Onsager's lower bound for Nb²⁵⁺

Nb²⁵⁺ (sulfur-like niobium) has 16 electrons and a fixed nucleus, with H = Σᵢ(−½∇ᵢ² − 41/rᵢ) + W (continuum, nonrelativistic, atomic units), where W sums 1/rᵢⱼ over 120 pairs. Bound its lowest energy E by replacing W with a one-electron potential.

Bounds are rounded outwards (lower ones down, upper ones up). Gaps and percentages come from the printed numbers.

The Hartree–Fock determinant [Ne] 3s² 3p⁴ ³P gives E ≤ −3340.1. Its repulsion, 539.3, is a spherical Hartree energy of 618.8 less X = 79.5 for exchange and self-interaction. Dropping W leaves hydrogenic shells with 2, 8 and 6 electrons, so E ≥ −41²(2/2 + 8/8 + 6/18) ≥ −3922.4.

Smear each electron into a unit cloud ∝ exp(−|x − xᵢ|²/s²). By Newton's theorem two clouds repel by at most 1/rᵢⱼ, and the 16 clouds minus any screening charge σ have positive Coulomb energy, a square that we drop. If σ is a sum of Gaussians with charges q and radii a,

W ≥ Σᵢu(rᵢ) − D,  u(r) = Σq erf(r/√(a² + s²))/r − 1/(√(2π)s),  D = ΣΣqq′/√(π(a² + a′²)).

The electrons are now independent, so E is at least the sum of the 16 lowest levels of −½∇² − 41/r + u, less D. One Gaussian, with q = 14.1, a = 0.15 and s = 0.065, makes u = 14.1 erf(r/√0.026725)/r − 1/(0.065√(2π)) and D = 14.1²/(0.15√(2π)) ≤ 528.76. Sturm counts bound the levels from below, per electron: 1s² −751.39, 2s² −141.16, 2p⁶ −136.02, 3s² −56.53, 3p⁴ −54.07, so E ≥ −2930.56 − 528.76 ≥ −3459.4.

Mean radii run from 0.037 to 0.40, so let each electron take, at each r, the allowed s that makes u largest. Each row refits the parameters (the first four rows start from the later ones), and its gap is measured from −3340.1.

Gaussians in σ | total charge | allowed widths | E ≥ | gap | gap/X | seconds
1 | 14.1 | 0.065 | −3459.4 | 119.3 | 1.50 | 0.4
3 | 16.1 | 0.06 | −3447.7 | 107.6 | 1.35 | 0.3
3 | 16.02 | 0.044, 0.12 | −3423.8 | 83.7 | 1.05 | 0.3
3 | 16 | 0.034, 0.063, 0.15 | −3416.6 | 76.5 | 0.962 | 0.3
1 | 13.3 | all | −3431.9 | 91.8 | 1.15 | 0.2
2 | 15.4 | all | −3412.3 | 72.2 | 0.908 | 0.3
3 | 16 | all | −3410.2 | 70.1 | 0.882 | 0.8

Of the first row's gap, more Gaussians alone remove 9.8%, free widths alone 23%, and both 41%.

With the single width 0.06, (q, a) = (1.1, 0.065), (7, 0.11), (8, 0.32) gives D ≤ 550.08 and, per electron, the lower bounds 1s² −745.66, 2s² −140.71, 2p⁶ −134.91, 3s² −54.17, 3p⁴ −51.77, so E ≥ −2897.62 − 550.08 ≥ −3447.7.

The last row's (q, a) = (1.8, 0.038), (6.6, 0.11), (7.6, 0.34) gives D ≤ 578.47 (the unrounded sum of self-energies near 34.0, 158, 67.8 and cross terms near 115, 45.1, 158). At a few radii, with one term for each Gaussian and the smeared electron's self-energy last, adding the terms as rounded:

r | best s | u(r) | screened charge 41 − ru
0.02 | 0.026 | 41 + 65 + 25 − 15 = 116 | 38.7
0.05 | 0.034 | 30.0 + 60.8 + 24.9 − 11.7 = 104.0 | 35.8
0.1 | 0.051 | 17.5 + 49.9 + 24.3 − 7.8 = 83.9 | 32.6
0.2 | 0.091 | 9.0 + 31.4 + 22.0 − 4.4 = 58.0 | 29.4
0.5 | 0.22 | 3.59 + 13.15 + 13.97 − 1.81 = 28.90 | 26.6
1 | 0.48 | 1.79 + 6.57 + 7.48 − 0.83 = 15.01 | 26.0

Its lowest levels, beside those of the bare nucleus:

subshell | electrons | −41²/2n² | level ≥ | running sum
1s | 2 | −841 | −731.06 | −1462.12
2s | 2 | −210 | −138.97 | −1740.06
2p | 6 | −210 | −132.48 | −2534.94
3s | 2 | −93.4 | −51.04 | −2637.02
3p | 4 | −93.4 | −48.67 | −2831.70

So E ≥ −2831.70 − 578.47 ≥ −3410.2, and the gap of 70.1 is 2.1% of the upper bound's size and 13% of the repulsion. Deleting each Gaussian in turn, without refitting, costs 31, 163 and 68.

Evaluating each step in the determinant splits the gap (uncertified):

source | first row | last row
smearing | 58.9 | 31.9
square: clouds about their spherical mean | 47.5 | 37.4
square: that mean minus σ | 10.9 | 0.2
the rest: orbital relaxation, mesh and rounding | 2.0 | 0.6

The hole energy, u minus the potential of σ, stands in for exchange. Per electron:

orbital | ⟨r⟩ | s there | exchange | hole energy | ratio
1s | 0.037 | 0.030 | −14.0 | −21.0 | 1.5
2s | 0.16 | 0.074 | −5.08 | −8.92 | 1.8
2p | 0.14 | 0.066 | −4.97 | −10.1 | 2.0
3s | 0.40 | 0.18 | −1.96 | −3.96 | 2.0
3p | 0.39 | 0.17 | −1.90 | −4.17 | 2.2

Summed over the determinant's electrons, hole energies overshoot exchange by 14, 38 and 13 in shells n = 1, 2 and 3. The gap is 1.5 times the 3p orbital's binding energy, 47.5.